²⁵Ne in the p1/2–s1/2–d5/2 shell model with a surface delta force, spin 5/2

²⁵Ne is modelled as four protons and nine neutrons outside an inert ¹²C core, in the finite basis of the orbits 0p1/2, 1s1/2 and 0d5/2 at ε = 0, 3.1 and 3.9 MeV. They interact only through the surface delta force −4πA δ(Ω₁₂), with all radial integrals set to 1 and A = 1.2 MeV for pairs of isospin 0 and 0.8 MeV for isospin 1. Bound E, the lowest of the 70 levels with spin I = 5/2 and either parity.

Bounds are rounded outwards (lower ones down, upper ones up). Gaps come from the printed numbers.

Diagonal elements of the interaction V, in MeV:
p1/2–p1/2, J = 0, 1: −0.80, −1.20
p1/2–s1/2, J = 0, 1: −2.40, −1.60 (T = 0) and 0, −0.53 (T = 1)
p1/2–d5/2, J = 2, 3: −2.40, −1.37 (T = 0) and 0, −0.69 (T = 1)
s1/2–s1/2, J = 0, 1: −0.80, −1.20
s1/2–d5/2, J = 2, 3: −0.96, −2.40 (T = 0) and −0.96, 0 (T = 1)
d5/2–d5/2, J = 0…5: −2.40, −1.95, −0.55, −1.10, −0.23, −1.71
Between J = 0 pairs in p1/2, s1/2, d5/2, V ≈ [−0.80, −0.80, −1.39; −0.80, −0.80, −1.39; −1.39, −1.39, −2.40].

Average over all determinants of protons (p1/2)² (s1/2)², neutrons (p1/2)² (s1/2)² (d5/2)⁵. Pair counts times means of the unrounded V, isospin 0 then 1, are 3·(−1.200) + 3·(−0.800) for p1/2–p1/2, 4·(−1.800) + 12·(−0.400) for p1/2–s1/2, 5·(−1.800) + 15·(−0.400) for p1/2–d5/2, 3·(−1.200) + 3·(−0.800) for s1/2–s1/2, 5·(−1.800) + 15·(−0.400) for s1/2–d5/2 and 10·(−0.480) for d5/2–d5/2. With Σε = 31.9, this centroid, taken without regard to spin, is −26.90.

H is the sum over 78 pairs of V + (ε₁ + ε₂)/12, whose lowest eigenvalues, with their (J, T), are at least −3.524 (0⁺, 1), −3.045 (1⁺, 0), −2.867 (3⁺, 0) and −2.142 (0⁻, 0). So E ≥ 78·(−3.524) ≥ −274.88. By Sasaki's bound one pair state holds at most (13 − 1)/2 = 6 pairs, so filling the multiplets gives E ≥ 18·(−3.524) + 18·(−3.045) + 42·(−2.867) ≥ −238.66.

Minimizing ⟨H⟩ over two-body density matrices that obey necessary conditions gives a lower bound. Coupled to good angular momentum, the matrix has 30 entries, with ⟨I²⟩ = 35/4 (which fixes the spin only on average) and ⟨T²⟩ ≥ 35/4. D, Q and G require ⟨O†O⟩ ≥ 0 for O = aa, a†a† and a†a, and T1 and T2 require ⟨O†O + OO†⟩ ≥ 0 for a†a†a† and a†a†a, in blocks labelled by the rank, parity and isospin of O. Where a row's optimum clearly violates a block not yet imposed, one is named. The last row gives up isospin averaging, to fix exactly Z = 4 valence protons.
conditions | blocks, largest size | E ≥ | gap | violated eigenvalue | time
D | 16, 3 | −200.33 | 5477% | G(1⁺, 0): −12 | 20 ms
DQ | 32, 3 | −61.48 | 1012% | G(1⁺, 0): −2.5 | 30 ms
DG | 36, 3 | −43.63 | 438% | Q(1⁺, 0): −0.30 | 30 ms
DQG | 52, 3 | −36.37 | 205% | T2(3/2⁺, 1/2): −0.19 | 40 ms
+T1 | 75, 8 | −35.42 | 174% | T2(3/2⁺, 1/2): −0.17 | 70 ms
+T2 | 102, 24 | −32.85 | 91% | – | 0.2 s
+sharp Z | 110, 48 | −30.32 | 10% | – | 1 s
From above, diagonalization in the better parity sector (101 states, 50 ms) gives −30.01. So −30.32 ≤ E ≤ −30.01 MeV, with the lower bound from the +sharp Z row, whose own certificate isn't printed. Gaps to that upper bound are shares of 3.11 MeV, the trial state's gain below the centroid.

In the trial state, the DQG certificate's squares make up its gap of 6.36 MeV (Q 57%, G 43%). Of its 20 G blocks, these matter most. Listed, from unrounded values, are the lowest eigenvalue at the DQ optimum, the MeV lost if the block is dropped, its squares' value in the trial state, and the main transitions in its leading square.
block | eigenvalue | loss | value | transitions
(3⁺, 0) | −0.98 | 5.6 | 1.37 | 36% d5/2→s1/2, 32% d5/2→d5/2, 32% s1/2→d5/2
(1⁺, 0) | −2.50 | 1.5 | 0.18 | 61% p1/2→p1/2, 27% d5/2→d5/2, 12% s1/2→s1/2
(2⁺, 0) | −0.98 | 0.37 | 0.90 | 86% d5/2→d5/2, 8% d5/2→s1/2, 6% s1/2→d5/2
(2⁻, 0) | −0.76 | 0.19 | 0.11 | 96% d5/2→p1/2, 4% p1/2→d5/2
(1⁻, 0) | −1.91 | 0.11 | 0.04 | 92% s1/2→p1/2, 8% p1/2→s1/2
(3⁻, 0) | −0.76 | 0.040 | 0.08 | 92% d5/2→p1/2, 8% p1/2→d5/2
(0⁻, 0) | −1.91 | 0.029 | 0.03 | 99% s1/2→p1/2

The orbits' occupations (uncertified), and the number of pairs in the fullest J = 0 isotriplet:
optimum | p1/2 | s1/2 | d5/2 | pairs
DQ | 2.82 | 2.00 | 8.18 | 14.03
DQG | 3.81 | 2.37 | 6.82 | 3.02
+T1 | 3.38 | 2.47 | 7.15 | 2.97
+T2 | 3.74 | 2.70 | 6.55 | 2.88
diagonalization | 3.85 | 2.92 | 6.23 | 2.93

With ⟨H⟩ ≤ −30.01 added, the last rung proves that the lowest state has, on average, 3.51 to 3.99 nucleons in p1/2, 2.30 to 3.38 in s1/2 and 5.75 to 6.93 in d5/2. So s1/2 holds at least 0.62 fewer than the 4 of simple filling.